One qubit and two modes with transverse and rotating-wave coupling

With Pauli matrices X, Y, Z and untruncated oscillators a and b, in units of a's quantum,
H = 1.5Z + a†a + 0.5b†b + 0.5X(a + a†) + [(0.8X − 0.8iY)b† + h.c.].
Bound the ground energy E from below, by sums of squares and by constraints on the ground state's moments.

Bounds are rounded outwards (lower ones down, upper ones up). Gaps and percentages come from the printed numbers, unless stated otherwise.

H is real and commutes with Z(−1)^(a†a + b†b). A Ritz state with up to 12 quanta gives E ≤ −1.982698, which is S ≈ 0.483 below the uncoupled level at −1.500. Dropping the squares A†A with A = 0.5X + a and 0.5A†A with A = 1.6X − 1.6iY + b leaves −2.81 − 1.06Z, so E ≥ −3.8700, a gap of 3.9 S.

Any other squares A†A may be dropped too, if what remains acts on the qubit alone. Letting A combine a, a†, b, b† and qubit operators of the same symmetry gives −2.8909, closing 52% of that gap. Further terms in A, the best pair first:
Zb and Zb†: −2.0325, 97% closed (in their place, the pair with Za would reach about −2.7113).

Pruned and rounded, such a certificate is H = R + Σ Qᵢⱼvᵢ†vⱼ, with Q positive semidefinite and given by its lower triangle:
v = (X, iY, a, b, b†, Zb, Zb†),
Q = [1.049; −0.626, 0.798; 0.5, 0, 1; 0.297, −0.297, 0, 0.125; 0.103, 0.103, 0, 0, 0.125; −0.297, 0.297, 0, −0.124, 0, 0.125; 0.103, 0.103, 0, 0, 0.124, 0, 0.125].
Expanding reproduces H's terms with oscillators, here up to adjoints:
Xa: 0.5
Xb: 0.297 + 0.103 + 0.297 + 0.103 = 0.8
iYb: 0.297 + 0.103 + 0.297 + 0.103 = 0.8
a†a: 1
b†b: 0.125 + 0.125 + 0.125 + 0.125 = 0.5
Zb†b: −2·0.124 + 2·0.124 = 0
What remains is R = −2.097, so E ≥ −2.097. This short version closes 94% of the first gap.

Allowing every A that is linear in the oscillators is the same as minimizing ⟨H⟩ over moments of degree 2 with all ⟨A†A⟩ ≥ 0, and gives −2.0324. An eigenstate also has ⟨[H, O]⟩ = 0, which that optimum violates. Of the most violated cases, these four gain most, with shares from unrounded bounds:
[H, Xb] = −0.8 − 0.8Z − 0.5Xb + 3iYb + 1.6(Zb² − Zb†b) has the mean 0.43. Imposed alone, it closes 37% of what is left.
[H, Xa] = −0.5 − Xa + 3iYa + 1.6(Zab − Zb†a) has the mean 0.14. Imposed alone, it closes 8.6% of what is left.
[H, iYb] = −0.8 − 0.8Z + 3Xb − 0.5iYb − Zab − Za†b − 1.6(Zb² + Zb†b) has the mean −0.38. Imposed alone, it closes 5.7% of what is left.
[H, iYa] = −0.5Z + 3Xa − iYa − Za² − Za†a − 1.6(Zab + Zb†a) has the mean −0.17. Imposed alone, it closes 4.5% of what is left.
A ground state has ⟨O†[H, O]⟩ ≥ 0 as well, since O cannot lower its energy. The cases that limit the fourth moments are
O = a²: ⟨Xa†²a + 2a†²a²⟩ ≤ 0.
O = ab: ⟨0.8Xa†b†a − 0.8iYa†b†a + 0.5Xa†b†b + 1.5a†b†ab⟩ ≤ 0.
O = b²: ⟨1.6Xb†²b − 1.6iYb†²b + b†²b²⟩ ≤ 0.

In the table O runs over the products whose commutator fits the degree, and ⟨Oᵢ†[H, Oⱼ]⟩ is a positive matrix.
constraints | moments | lower bound | gap/S | time
degree 2: squares | 17 | −2.0324 | 0.10 | 10 ms
and [H, O] | 17 | −2.0033 | 0.043 | 20 ms
and O†[H, O] | 17 | −2.0032 | 0.042 | 30 ms
degree 4: squares alone | 75 | −2.0324 | 0.10 | 60 ms
and O†[H, O] for O = a², ab, b² | 75 | −1.9928 | 0.021 | 40 ms
and [H, O] | 75 | −1.9842 | 0.0031 | 50 ms
and O†[H, O] | 75 | −1.982712 | 2.9e-5 | 0.1 s
Squares of degree 4 alone gain nothing, as their quartic terms cannot cancel. The solver's residuals are bounded with the ground state's ‖aᵏψ‖ ≤ 0.5ᵏ and ‖bᵏψ‖ ≤ 3.2ᵏ, which follow from taking those powers for O. Maximizing ⟨H⟩ under the last row's constraints gives E ≤ −1.956 with no trial state.

With ⟨H⟩ held below the Ritz bound, the sixth row encloses these moments of the equal mixture of ground states:
moment | first row's optimum (uncertified) | proved
⟨Z⟩ | −0.417 | [−0.46, −0.43]
⟨Xa⟩ | −0.403 | [−0.36, −0.32]
⟨Xb⟩ | −1.138 | [−1.04, −0.91]
⟨iYb⟩ | −0.197 | [−0.36, −0.25]
⟨a²⟩ | 0.202 | [0.16, 0.18]
⟨a†a⟩ | 0.191 | [0.14, 0.17]
⟨b†b⟩ | 1.881 | [1.70, 1.99]